Landau levels with both Rashba and Dresselhaus coupling

An electron in the continuum plane has H = ½π² + 0.6(σ_xπ_y − σ_yπ_x) + 0.3(σ_xπ_x − σ_yπ_y) + σ_z, with π = p + (−y, x) for a field B = 2, Pauli matrices σ and ħ = m = e = 1. With n the Landau index, the parity (−1)ⁿσ_z is conserved. Enclose E, the third Landau level of parity −1.

Bounds, including intermediate ones, are rounded outwards (lower ones down, upper ones up). Relative gaps come from the printed numbers.

The state (n, σ_z) has energy 2(n + ½) + σ_z. The Rashba term joins (n, ↑) to (n + 1, ↓), with the squared element 2·2·0.6²(n + 1) = 1.44(n + 1). The Dresselhaus term joins (n, ↓) to (n + 1, ↑), with 0.36(n + 1). The sector is a chain with energies aᵢ and bonds bᵢ from i to i + 1:
i | n, spin | aᵢ | bᵢ²
0 | 0, ↓ | 0 | 0.36
1 | 1, ↑ | 4 | 2.88
2 | 2, ↓ | 4 | 1.08
3 | 3, ↑ | 8 | 5.76
4 | 4, ↓ | 8 | 1.8
5 | 5, ↑ | 12 | 8.64
6 | 6, ↓ | 12 | 2.52
7 | 7, ↑ | 16 | 11.52
8 | 8, ↓ | 16 | 3.24
9 | 9, ↑ | 20 | 14.4
10 | 10, ↓ | 20 | 3.96
11 | 11, ↑ | 24 | 17.28

Cutting the chain gives upper bounds. For lower bounds, Cauchy–Schwarz trades each bond b of the tail for shifts −w and −b²/w of its two sites. If the tail then stays above ε, there are at most as many levels below ε as negative pivots dᵢ = aᵢ − ε − bᵢ²/dᵢ₊₁.

Keep 5 sites, with w alternating between 0.33 and 1.4 from b₄ on. Site 5 becomes 12 − 1.4 − 1.8/0.33 ≥ 5.145, and site 6 becomes 12 − 0.33 − 8.64/1.4 ≥ 5.498. Every two sites these rise by 1.8 and 1.9. At ε = 5.106:
  d₄ = 2.894 − 0.33 ≈ 2.564
  d₃ = 2.894 − 5.76/2.564 ≈ 0.64751
  d₂ = −1.106 − 1.08/0.64751 ≈ −2.77393
  d₁ = −1.106 + 2.88/2.77393 ≈ −0.06776
  d₀ = −5.106 + 0.36/0.06776 ≈ 0.21
With two negative pivots, E ≥ 5.106. The plain cut at ε = 5.184 has
  d₄ = 2.816
  d₃ = 2.816 − 5.76/2.816 ≈ 0.77055
  d₂ = −1.184 − 1.08/0.77055 ≈ −2.5856
  d₁ = −1.184 + 2.88/2.5856 ≈ −0.07014
  d₀ = −5.184 + 0.36/0.07014 ≈ −0.051
With three negative pivots, E ≤ 5.184.

Keep 10 sites, with w alternating between 0.99 and 0.23 from b₉ on. Site 10 becomes 20 − 0.23 − 14.4/0.99 ≥ 5.22454545, and site 11 becomes 24 − 0.99 − 3.96/0.23 ≥ 5.79260869. Every two sites these rise by 1.1 and 0.87. At ε = 5.10894818:
  d₉ = 14.89105182 − 0.99 ≈ 13.90105
  d₈ = 10.89105182 − 3.24/13.90105 ≈ 10.657976
  d₇ = 10.89105182 − 11.52/10.657976 ≈ 9.8101712
  d₆ = 6.89105182 − 2.52/9.8101712 ≈ 6.63417557
  d₅ = 6.89105182 − 8.64/6.63417557 ≈ 5.58870462
  d₄ = 2.89105182 − 1.8/5.58870462 ≈ 2.568973606
  d₃ = 2.89105182 − 5.76/2.568973606 ≈ 0.648911229
  d₂ = −1.10894818 − 1.08/0.648911229 ≈ −2.773274442
  d₁ = −1.10894818 + 2.88/2.773274442 ≈ −0.0704645895
  d₀ = −5.10894818 + 0.36/0.0704645895 ≈ 0.00000090
With two negative pivots, E ≥ 5.10894818. The plain cut at ε = 5.10894831 has
  d₉ = 14.89105169
  d₈ = 10.89105169 − 3.24/14.89 ≈ 10.6735
  d₇ = 10.89105169 − 11.52/10.6735 ≈ 9.81174
  d₆ = 6.89105169 − 2.52/9.81174 ≈ 6.6342165
  d₅ = 6.89105169 − 8.64/6.6342165 ≈ 5.58871252
  d₄ = 2.89105169 − 1.8/5.58871252 ≈ 2.568973932
  d₃ = 2.89105169 − 5.76/2.568973932 ≈ 0.648911383
  d₂ = −1.10894831 − 1.08/0.648911383 ≈ −2.77327418
  d₁ = −1.10894831 + 2.88/2.77327418 ≈ −0.07046462
  d₀ = −5.10894831 + 0.36/0.07046462 ≈ −0.0000014
With three negative pivots, E ≤ 5.10894831.

In exact arithmetic, with gaps relative to the cyclotron energy 2:
sites | first w | lower | upper | relative gap | seconds
3 | 1.02 | 4.5 | 5.8 | 0.65 | 0.03
4 | 2.3 | 5.08 | 5.53 | 0.23 | 0.03
5 | 0.33 | 5.106 | 5.184 | 0.039 | 0.03
6 | 1.4 | 5.107 | 5.125 | 0.0090 | 0.03
8 | 1.1 | 5.108946 | 5.109023 | 3.9e-5 | 0.04
10 | 0.99 | 5.10894818 | 5.10894831 | 6.5e-8 | 0.04

The eigenstate's weights on sites 0 to 9 are about 0.0043, 0.3081, 0.1154, 0.2960, 0.2583, 0.0149, 0.0029, 7.7e-5, 7.8e-6 and 1.3e-7 (uncertified). They give ⟨σ_z⟩ ≈ 0.238.

The first three levels of each parity:
parity | level | lower | upper
+1 | 1 | 0.71616 | 0.71617
+1 | 2 | 2.97933 | 2.97934
+1 | 3 | 4.00515 | 4.00516
−1 | 1 | −0.10654 | −0.10653
−1 | 2 | 2.25677 | 2.25678
−1 | 3 | 5.10894 | 5.10895
The ground level has parity −1, and the first gap lies between 0.82269 and 0.82271, against 2 without spin–orbit coupling.